Delsarte–Yudin bounds for 42 particles on the sphere S³ with the double-Gaussian potential exp(−0.6r²) − 0.25 exp(−0.15r²)

N = 42 classical particles lie on the unit sphere in ℝ⁴, and r is the chord between two. The energy E sums exp(−0.6r²) − 0.25 exp(−0.15r²) over all 861 pairs, and E₀ is its minimum. Particles may coincide.

Bounds, including those on the energy's second difference in N, are rounded outwards (lower ones down, upper ones up). Gaps and the slack on the trial come from the printed bounds.

Write exp(−0.6r²) − 0.25 exp(−0.15r²) as f(t), with t = x·y = 1 − r²/2. The zonal polynomials of S³ are P₁ = t, P₂ = (4t² − 1)/3, P₃ = 2t³ − t, P₄ = (16t⁴ − 12t² + 1)/5, P₅ = (16t⁵ − 16t³ + 3t)/3, … By the addition theorem, each structure factor S_k = 1 + (1/21) Σ_pairs P_k(t) is a sum of squares. For h = Σ c_k P_k,
E = 882 c₀ − 21 h(1) + Σ_pairs (f − h) + 21 Σ_(k≥1) c_k S_k,
so E₀ ≥ 882 c₀ − 21 h(1) if h ≤ f and c₁, c₂, … ≥ 0. Numerically f = 0.171 + 0.351 P₁ + 0.172 P₂ + 0.0462 P₃ + 0.00861 P₄ + 0.00123 P₅ + 0.000143 P₆ + (1.39×10⁻⁵) P₇ + (1.17×10⁻⁶) P₈ + … No coefficient with 1 ≤ k ≤ 20 is below −10⁻⁵.

Linear programs find h, and interval arithmetic proves h ≤ f. The dual optimum (uncertified) gives a particle w partners at each contact point t, and its first negative S_k shows the least degree worth trying next.
degree | t (w) with w ≥ 0.01 | f(t) | lower bound | next S_k ≤ −0.002 (k ≤ 20) | seconds
1 | −0.024 (41) | 0.109 | 93.5 | S₂ = −13 | 0.03
2 | −1 (8), 0.213 (33) | −0.046, 0.191 | 124.6 | S₃ = −13 | 0.03
3 | −0.522 (19.8), 0.44 (21.2) | 0.003, 0.299 | 134.43 | S₄ = −6.4 | 0.03
4 | −1 (2.7), −0.314 (21.9), 0.53 (16.3) | −0.046, 0.038, 0.352 | 135.350 | S₅ = −6.0 | 0.03
5 | −0.733 (9.2), −0.081 (19.5), 0.6 (12.3) | −0.024, 0.093, 0.397 | 135.47634 | S₆ = −2.6 | 0.03
7 | −0.929 (2), −0.561 (11.4), 0.032 (16.9), 0.625 (10.7) | −0.041, −0.003, 0.126, 0.414 | 135.482698 | S₁₀ = −2.6 | 0.03
10 | −1 (0.88), −0.709 (5.4), −0.474 (7.7), 0.041 (16.4), 0.626 (10.7) | −0.046, −0.021, 0.01, 0.129, 0.415 | 135.482704 | S₁₁ = −1.9 | 0.04
14 | −1 (0.26), −0.979 (0.9), −0.622 (10.2), −0.19 (5.8), 0.075 (13.3), 0.627 (10.5) | −0.046, −0.045, −0.011, 0.065, 0.14, 0.416 | 135.482709 | S₁₈ = −0.088 | 0.04
20 | −1 (0.3), …, −0.445 (0.15), −0.184 (5.9), 0.076 (13.1), 0.627 (10.5) | −0.046, …, 0.015, 0.066, 0.14, 0.416 | 135.482709 | – | 0.06

The best of 145 descents has, numerically, the same distances around every particle, with t from −0.901 to 0.705. Its S_k start 0, 0, 0, 2×10⁻⁷, 0, 0.00037, 1.5, 2.7. Its verified energy gives 135.482709 ≤ E₀ ≤ 135.483087. Random positions average 147.63, so the correlation energy (the amount that the upper bound saves) is 12.15. Relative to the correlation energy, the gap is 346% at degree 1, 90% at 2, 8.7% at 3, 1.1% at 4, 0.056% at 5, 0.0032% at 7, 0.0032% at 10, 0.0031% at 14 and 0.0031% at 20.

A short certificate is exactly
h = 0.171462 + 0.35082 P₁ + 0.17153 P₂ + 0.04617 P₃ + 0.00861 P₄ + 0.00123 P₅ + 0.00014 P₆ + 0.00001 P₇,
with h ≤ f proved on 8 subintervals. It has h(1) = 0.749972 against f(1) = 0.75, so E₀ ≥ 135.48007. Its slack on the trial is 0.00302. From unrounded values, S₇ supplies 10.7% of that. The table shares out the rest, assigning the trial's pairs to the nearest local minimum of f − h.
t | P₁, P₂, P₃, P₄, P₅, P₆, P₇ | f | h | pairs | share of slack
−1 | −1, 1, −1, 1, −1, 1, −1 | −0.046485 | −0.046488 | 42 | 3.8%
−0.569 | −0.569, 0.098, 0.201, −0.242, 0.095, 0.08, −0.151 | −0.003978 | −0.003978 | 819 | 85.5%

The same h gives E₀ ≥ 0.085731N² − 0.374986N for every N.
N | lower | upper
40 | 122.17016 | 122.17320
41 | 128.73938 | 128.74249
42 | 135.48007 | 135.483087
43 | 142.39222 | 142.39546
44 | 149.47583 | 149.47899
With the best bounds for 42, this puts E₀(43) − 2E₀(42) + E₀(41) between 0.1654 and 0.1726.